10 + 5 unequal charges on the sphere S³ with the Gaussian core exp(−3r²)

15 classical particles lie on the unit sphere in ℝ⁴: 10 of kind A with charge q = 1 and 5 of kind B with charge q = 2. A pair at chord distance r has the energy qq′ times exp(−3r²). Enclose the lowest total energy E₀.

Bounds are rounded outwards (lower ones down, upper ones up). Unless stated otherwise, gaps come from the printed bounds.

With t = x·y = 1 − r²/2, two unit charges have f(t) = exp(6t − 6). The zonal polynomials of S³ are P₁ = t, P₂ = (4t² − 1)/3, P₃ = 2t³ − t, P₄ = (16t⁴ − 12t² + 1)/5, … By the addition theorem, Σ_ij z_i z_j P_k(t_ij) ≥ 0 for any weights z.

First take z = q. Then any h = Σ c_k P_k ≤ f with c₁, c₂, … ≥ 0 gives E₀ ≥ [400c₀ − 30h(1)]/2, as Σq = 20 and Σq² = 30. That is the Delsarte–Yudin problem for M = 40/3 ≈ 13.333 equal particles. If their low multipoles vanished, a particle's partners would have Σ t^j = M⟨t^j⟩ − 1, with the uniform average ⟨t^j⟩, that is −1, 2.3333, −1, 0.6667, … The best h of degree m touches f at the nodes t of their Gauss or Radau rule, with weights w, and proves 15 Σ w f. The table uses the unrounded t and w.
m | t (w) | f(t) | lower bound
1 | −3/37 (12.33) | 0.001524 | 0.28
2 | −1 (2.19), 2/17 (10.14) | 6.144×10⁻⁶, 0.005021 | 0.763
3 | −0.619 (4.78), 0.259 (7.56) | 6.056×10⁻⁵, 0.01170 | 1.330

A single h touches f at the same t for all pairs, whatever their charges. Instead give pairs of the kinds a and b their own h_ab = c_ab + Σ G_k[a, b] P_k ≤ f. If the matrices G_k are positive semidefinite, each multipole term T_k = ½ Σ_ij q_i q_j G_k[a_i, a_j] P_k(t_ij) is nonnegative, and E is a constant plus Σ_pairs qq′(f − h_ab) + Σ T_k. A certificate of degree 4, checked in interval arithmetic, is
h_AA = 0.028 + 0.08112 P₁ + 0.0988 P₂ + 0.06949 P₃ + 0.02381 P₄
h_AB = 0.021154 + 0.05891 P₁ + 0.06649 P₂ + 0.03992 P₃ + 0.00885 P₄
h_BB = 0.016027 + 0.04279 P₁ + 0.04475 P₂ + 0.02294 P₃ + 0.00329 P₄
The G_k pass an exact positivity test, with determinants 7.4×10⁻⁷, 3.8×10⁻⁷, 4.9×10⁻⁷, 1.2×10⁻⁸. The constant is qq′c_ab for each pair, less ½q² Σ_k G_k[a, a] for each particle:
E₀ ≥ 45 × 0.028 + 100 × 0.021154 + 40 × 0.016027 − 5 × 0.27322 − 10 × 0.11377 = 1.51268.

Semidefinite programs give the best certificates. The middle columns are the dual optimum's nearest shell with at least 0.05 partners, as t (partners), and are uncertified.
degree | A around A | A around B | B around B | lower bound | seconds
1 | −0.041 (9) | −0.081 (10) | −0.121 (4) | 0.28 | 0.05
2 | 0.18 (7.75) | 0.118 (7.61) | 0.057 (3.76) | 0.797 | 0.07
4 | 0.379 (5.03) | 0.27 (5.46) | 0.174 (3.1) | 1.5131 | 0.1
5 | 0.379 (5.03) | 0.27 (5.46) | 0.174 (3.11) | 1.5131 | 0.1
9 | 0.383 (5.34) | 0.274 (4.76) | 0.16 (3.71) | 1.5179 | 0.2
16 | 0.383 (5.34) | 0.274 (4.76) | 0.16 (3.71) | 1.5179 | 0.6

The best of 800 numerical descents has its nearest pairs in these ranges (up to four in a row).
pairs | t (partners) | energy of all such pairs
A around A | 0.45 to 0.32 (4.8), −0.09 to −0.17 (2.4), −0.47 (0.2), −0.64 (0.8) | 0.66928
A around B | 0.29 to 0.26 (4.8), −0.47 to −0.5 (1), −0.56 to −0.68 (4.2) | 0.61403
B around B | 0.25 to 0.2 (3.2), −0.51 (0.8) | 0.30844
So 1.5179 ≤ E₀ ≤ 1.5918. Relative to the upper bound, the gap is 16% with a single h of degree 3, and with matrices 82% at degree 1, 50% at 2, 4.9% at 4, 4.9% at 5, 4.6% at 9 and 4.6% at 16.

From unrounded values, the last gap comes from f − h on AA pairs (34%), T₃ (22%), T₄ (14%), f − h on BB pairs (12%) and other terms, each no larger (18% in all). In the degree-16 certificate, the top eigenvectors of G₁, G₂, …, times the charges, weight a B 1.48, 1.36, 1.2, 0.74 times as much as an A, against the charge ratio 2.